Bazley's bounds for two particles on a 3-sphere, with Rydberg-dressed repulsion

Two spin-½ fermions on the surface of a 3-sphere in ℝ⁴ have H = −½(∇₁² + ∇₂²) + V, with V = 50/(1 + r⁶) along the chord r, for unit radius. E is the lowest level of symmetry ¹D°, whose states are functions of r times (x₁y₂ − x₂y₁)(z₁ − z₂) + (x₁z₂ − x₂z₁)(y₁ − y₂).

Bounds are rounded outwards (lower ones down, upper ones up). Gaps come from the printed numbers.

Write the state as f(r) times the free state with orbital momenta 1 and 2. On f, H = 11/2 + K + V, and means ⟨…⟩ have the weight r⁶(4 − r²)^(3/2) on [0, 2]. Here Krᵏ = ¼k(k + 10) rᵏ − k(k + 5) rᵏ⁻², so Kr² = −14 + 6r². ⟨Krᵏ⟩ = 0 gives ⟨r²⟩ = 7/3, ⟨r⁴⟩ = 6, ⟨r⁶⟩ = 33/2, ⟨r⁸⟩ = 143/3 and ⟨r¹⁰⟩ = 143.

K has eigenfunctions f₀ = 1 and f₁ = 1 − (3/7)r², at 0 and 6, and ⟨f₁²⟩ = ⟨1 − (6/7)r² + (9/49)r⁴⟩ = 1 − 2 + 54/49 = 5/49. If P projects on the first n, Schwarz's inequality gives Bazley's V ≥ P(PV⁻¹P)⁻¹P. K plus this smaller operator is an n × n matrix with all other levels untouched, so its levels are lower bounds. V⁻¹ = (1 + r⁶)/50 needs
⟨f₀|1 + r⁶|f₀⟩ = ⟨1 + r⁶⟩ = 1 + 33/2 = 35/2
⟨f₀|1 + r⁶|f₁⟩ = ⟨1 − (3/7)r² + r⁶ − (3/7)r⁸⟩ = 1 − 1 + 33/2 − 143/7 = −55/14
⟨f₁|1 + r⁶|f₁⟩ = ⟨1 − (6/7)r² + (9/49)r⁴ + r⁶ − (6/7)r⁸ + (9/49)r¹⁰⟩ = 197/98.
Normalized, V⁻¹ ≈ [[0.3500, −0.2460], [−0.2460, 0.3940]], which is inverted before rounding.
n = 1 gives the level 50/(35/2) ≈ 2.857 < 6, so E − 11/2 ≥ 2.857.
For n = 2, inverting and adding K gives [[5.090, 3.178], [3.178, 10.522]], with lowest eigenvalue 7.806 − √(2.716² + 3.178²) ≈ 3.626 < 14, so E − 11/2 ≥ 3.625.

Rayleigh–Ritz in the same functions gives upper bounds. Here are the bounds on E − 11/2, with gaps relative to V's shift of this level, about 3.65.
n | lower | upper | gap
1 | 2.857 | 6.447 | 98%
2 | 3.625 | 3.672 | 1.3%
4 | 3.6411 | 3.6472 | 0.17%
8 | 3.646127 | 3.646146 | 0.00052%
16 | 3.64614414135 | 3.64614414209 | 2.0×10⁻⁸%
Altogether 9.14614414135 ≤ E ≤ 9.14614414209.